Ground-state bootstrap of coupled anharmonic modes

On the whole of ℝ², with ħ = 1, H = ½(p_x² + p_y²) + V and
  V = 0.5x² + 0.25x⁴ − 0.5y² + 0.5y⁴ + 0.1x²y² + 0.1xy³.
Bound the ground energy E₀ on both sides.

Bounds, including derived ones, are rounded outwards (lower ones down, upper ones up). Widths and growth factors come from the printed numbers, and keep two significant digits.

The ground state is invariant under (x, y) → (−x, −y). The partial derivatives of V are
  V_x = x³ + 0.2xy² + 0.1y³ + x
  V_y = 0.2x²y + 0.3xy² + 2y³ − y
Stationarity, ⟨[H, O]⟩ = 0, gives
  O = xp_x: ⟨p_x²⟩ = ⟨x⁴⟩ + 0.2⟨x²y²⟩ + 0.1⟨xy³⟩ + ⟨x²⟩
  O = yp_y: ⟨p_y²⟩ = 0.2⟨x²y²⟩ + 0.3⟨xy³⟩ + 2⟨y⁴⟩ − ⟨y²⟩
  O = xp_y − yp_x: −0.8⟨x³y⟩ + 0.3⟨x²y²⟩ + 1.8⟨xy³⟩ − 0.1⟨y⁴⟩ − 2⟨xy⟩ = 0
So E₀ = ⟨ε⟩, with ε = 0.75x⁴ + 0.3x²y² + 0.3xy³ + 1.5y⁴ + x² − y².

Every state has ⟨O†O⟩ ≥ 0, and the ground state also has ⟨O†[H, O]⟩ ≥ 0, as O cannot lower its energy. For O = ∂_x + W, with a polynomial W, these are ⟨P⟩ ≥ 0 and ⟨N⟩ ≥ 0, where
  P = xV_x + W² − W_x, N = ½V_xx − 2WV_x + 0.5|∇W|², and likewise in the other variables.

From below:
  O = ∂_x + 1.2x: P₁ = x⁴ + 0.2x²y² + 0.1xy³ + 2.44x² − 1.2
  O = ∂_y + 0.7y: P₂ = 0.2x²y² + 0.3xy³ + 2y⁴ − 0.51y² − 0.7
  ε − 0.5P₁ − 0.5P₂ = 0.25x⁴ + 0.1x²y² + 0.1xy³ + 0.5y⁴ − 0.22x² − 0.745y² + 0.95
This equals 0.6 + vᵀGv, where the positive pivots of G's Gaussian elimination show that it is a sum of squares:
  v = (y², xy, x², 1), G = [0.5, 0.05, 0, −0.3725; 0.05, 0.1, 0, 0; 0, 0, 0.25, −0.11; −0.3725, 0, −0.11, 0.35], pivots ≈ 0.50, 0.095, 0.25, 0.0095
Hence E₀ ≥ 0.6.

From above:
  O = ∂_x + 1.6x: N₃ = −3.2x⁴ − 0.64x²y² − 0.32xy³ − 1.7x² + 0.1y² + 1.78
  O = ∂_y + 2.3y: N₄ = −0.92x²y² − 1.38xy³ − 9.2y⁴ + 0.1x² + 0.3xy + 7.6y² + 2.145
  −ε − 0.35N₃ − 0.19N₄ = 0.37x⁴ + 0.0988x²y² + 0.0742xy³ + 0.248y⁴ − 0.424x² − 0.057xy − 0.479y² − 1.03055
This equals −1.36 + vᵀGv:
  v = (y², xy, x², 1), G = [0.248, 0.0371, 0.04, −0.2395; 0.0371, 0.0188, 0, −0.0285; 0.04, 0, 0.37, −0.212; −0.2395, −0.0285, −0.212, 0.32945], pivots ≈ 0.25, 0.013, 0.36, 0.014
Hence E₀ ≤ 1.36.

Give weight 1 to x and y and weight 2 to each momentum. Both conditions, for all O up to a total weight, and stationarity, for products of two such O, form a semidefinite program in the moments. Its least and greatest ⟨H⟩ bound E₀, and its duals are checked exactly. The width between the bounds is relative to the zero-point energy, E₀ − min V ≈ 1.09.

constraints | free moments | lower | upper | width | seconds
⟨V⟩ with position moments only | 8 | −0.1256 | none | — | 0.02
weight 2, without ⟨O†[H, O]⟩ ≥ 0 | 7 | 0.651 | none | — | 0.02
weight 2 (8 operators) | 7 | 0.651 | 1.332 | 0.62 | 0.04
weight 3 (16 operators) | 15 | 0.9599 | 1.015 | 0.051 | 0.07
weight 4 (30 operators) | 24 | 0.964469 | 0.9659 | 0.0013 | 0.2
weight 5 (50 operators) | 39 | 0.96449544 | 0.9644995 | 3.7×10⁻⁶ | 0.6
weight 6 (80 operators) | 55 | 0.96449553 | 0.96449558 | 4.6×10⁻⁸ | 2

Trial states give E₀ ≤ 0.96547 (Hartree product) and E₀ ≤ 0.96449554 (44 oscillator states a variable). The bootstrap's upper bound passes the first at weight 5.

With constraints left out at weight 4, each bound's distance from the opposite end of the best interval, [0.96449553, 0.96449554], grows by the factor in brackets:

restriction | lower | upper
no O above weight 2 mixes variables | 0.9634 (×41) | 0.976 (×8.2)
⟨O†O⟩ only without momenta | 0.743 (×8300) | 1.077 (×80)
⟨O†O⟩ only to weight 3 | 0.9600 (×170) | 0.989 (×17)
no O of weight 4 acts on x | 0.96410 (×15) | 0.979 (×10)
no O of weight 4 acts on y | 0.9602 (×160) | 1.011 (×33)

The same constraints bound other means. The further columns are uncertified.

mean of | certified at weight 4 | a loose optimum at weight 2, without ⟨O†[H, O]⟩ ≥ 0 | Hartree product state
x² | [0.34885, 0.34907] | 0.40 | 0.35
y² | [0.4404, 0.4446] | 0.71 | 0.44
xy | [−0.01300, −0.01282] | −0.021 | 0 within 10⁻⁴
x⁴ | [0.34401, 0.34439] | 0.16 | 0.34
p_x² | [0.72187, 0.72209] | 0.62 | 0.72

O = −0.14x + y + 0.01x³ − 0.01x²y has zero mean, ⟨O[H, O]⟩ ≤ 0.5051 and ⟨O²⟩ ≥ 0.4466, so E₁ − E₀ ≤ 1.131 (diagonalization gives 1.102). The variance of y is at least 0.44, so the dipole sum rule makes its polarizability at least 4 × 0.44² ≥ 0.774. The harmonic approximation min V + ½Σω, with min V ≈ −0.126 and ω ≈ 1.04, 1.42, gives 1.104, which is provably too high.